Necessary and sufficient conditions for the finite-range well r⁴(1 − r²) to bind

In the continuum in three dimensions, H = −∇² − g v(r) (ħ = 1, mass ½), with v(r) = r⁴(1 − r²) for r < 1 and v = 0 beyond. For angular momenta ℓ = 0, 1, 2, 3, 5, 7 and 8, bound the coupling at which the first bound state appears.

Bounds and their coefficients are rounded outwards (lower bounds down, sufficient couplings up). The table of lower bounds and the errors come from the printed numbers.

With t = ln r and λ = ℓ + ½, a sector binds exactly when some w(t), which stands for √r times the radial function, has ∫(w′² + λ²w²) dt < g∫q w² dt, where q = r²v. Hölder's inequality and the sharp Sobolev inequality on the line then require g^p I(p) ≥ C(2λ)^(2p−1), with I(p) = ∫q^p dt and C = p^p Γ(p)²/((p − 1)^(p−1) Γ(2p)) (Glaser–Martin–Grosse–Thirring). p = 1 is Bargmann's condition.

I(1) = ∫₀¹ [r⁵ − r⁷] dr = 1/6 − 1/8 = 1/24 ≈ 0.0416667, so g ≥ 48λ
I(5/4) ≈ 0.0208802, so g ≥ 56.960λ^(6/5)
I(3/2) ≈ 0.0107379, so g ≥ 52.468λ^(4/3)
I(2) = ∫₀¹ [r¹¹ − 2r¹³ + r¹⁵] dr = 1/12 − 1/7 + 1/16 = 1/336 ≈ 0.00297619, so g ≥ 42.332λ^(3/2)
I(3) = ∫₀¹ [r¹⁷ − 3r¹⁹ + 3r²¹ − r²³] dr = 1/18 − 3/20 + 3/22 − 1/24 = 1/3960 ≈ 0.000252525, so g ≥ 30.549λ^(5/3)
I(4) = ∫₀¹ [r²³ − 4r²⁵ + 6r²⁷ − 4r²⁹ + r³¹] dr = 1/24 − 2/13 + 3/14 − 2/15 + 1/32 = 1/43680 ≈ 0.0000228938, so g ≥ 24.806λ^(7/4)
I(6) = ∫₀¹ [r³⁵ − 6r³⁷ + 15r³⁹ − 20r⁴¹ + 15r⁴³ − 6r⁴⁵ + r⁴⁷] dr = 1/36 − 3/19 + 3/8 − 10/21 + 15/44 − 3/23 + 1/48 = 1/4845456 ≈ 2.06379×10⁻⁷, so g ≥ 19.408λ^(11/6)
p → ∞ is Hardy's bound. q peaks at r ≈ 0.866, where dq/dr = 6r⁵ − 8r⁷ vanishes, and q ≤ 0.10546875 gives g ≥ 256λ²/27.

The resulting lower bounds on g are:
ℓ | p = 1 | 5/4 | 3/2 | 2 | 3 | 4 | 6 | ∞
0 | 24.0 | 24.7 | 20.8 | 14.9 | 9.62 | 7.37 | 5.44 | 2.37
1 | 72.0 | 92.6 | 90.0 | 77.7 | 60.0 | 50.4 | 40.8 | 21.3
2 | 120 | 171 | 178.0 | 167 | 140 | 123 | 104 | 59.2
3 | 168 | 256 | 278 | 277 | 246 | 222 | 192 | 116
5 | 264 | 440 | 509 | 546 | 523 | 489 | 441 | 286
7 | 360 | 639 | 770 | 869 | 877 | 843 | 780 | 533
8 | 408 | 742 | 910 | 1049 | 1081 | 1049 | 981 | 685

Martin's s-wave condition is g² ∫v dr ∫r²v dr ≥ 1. Here ∫v dr = 1/5 − 1/7 = 2/35 ≈ 0.0571429 and ∫r²v dr = 1/7 − 1/9 = 2/63 ≈ 0.0317460, so g ≥ 23.4.

Any trial w gives a sufficient coupling, the left side's integral over the right's. Calogero's has a kink at r = R, and the Sobolev optimizers are smooth.
ℓ = 0: √min(r/R, R/r) with R = 0.79 gives 1/0.036068, or 27.8. √sech(ln(r/0.75)) gives (3π/8)/0.0408426, or 28.9.
ℓ = 1: min(r/R, R/r)^(3/2) with R = 0.81 gives 3/0.028311, or 106.0. √sech(3 ln(r/0.78)) gives (9π/8)/0.0366106, or 96.6.
ℓ = 2: min(r/R, R/r)^(5/2) with R = 0.81 gives 5/0.023212, or 216. √sech(5 ln(r/0.79)) gives (15π/8)/0.0320175, or 183.98.
ℓ = 3: min(r/R, R/r)^(7/2) with R = 0.82 gives 7/0.019607, or 358. √sech(7 ln(r/0.81)) gives (21π/8)/0.0280462, or 294.1.
ℓ = 5: min(r/R, R/r)^(11/2) with R = 0.83 gives 11/0.014860, or 741. sech(11 ln(r/0.81)/2) gives (44/3)/0.0259471, or 565.3.
ℓ = 7: min(r/R, R/r)^(15/2) with R = 0.84 gives 15/0.011896, or 1261. sech²(15 ln(r/0.81)/4) gives 24/0.0260131, or 923.
ℓ = 8: min(r/R, R/r)^(17/2) with R = 0.85 gives 17/0.010783, or 1577. sech²(17 ln(r/0.82)/4) gives (136/5)/0.0242628, or 1122.

A validated node count gives the true thresholds, and relative errors are measured from the middle of its interval. The table has them for the better upper bound and for the best finite p above. Its last columns share out the latter's loss, unless that is negligible, between the two inequalities, in the true state (uncertified).
ℓ | between | upper bound's error | p | its error | Hölder's share | Sobolev's
0 | 26.60 and 26.61 | 4.5% | 5/4 | 7.2% | 80% | 20%
1 | 95.03 and 95.04 | 1.6% | 5/4 | 2.6% | 83% | 17%
2 | 183.092 and 183.093 | 0.48% | 3/2 | 2.8% | 86% | 14%
3 | 290.35 and 290.36 | 1.3% | 3/2 | 4.3% | 77% | 23%
5 | 561.64 and 561.65 | 0.65% | 2 | 2.8% | 82% | 18%
7 | 908.0 and 908.1 | 1.6% | 3 | 3.4% | 73% | 27%
8 | 1109.3 and 1109.4 | 1.1% | 3 | 2.6% | 75% | 25%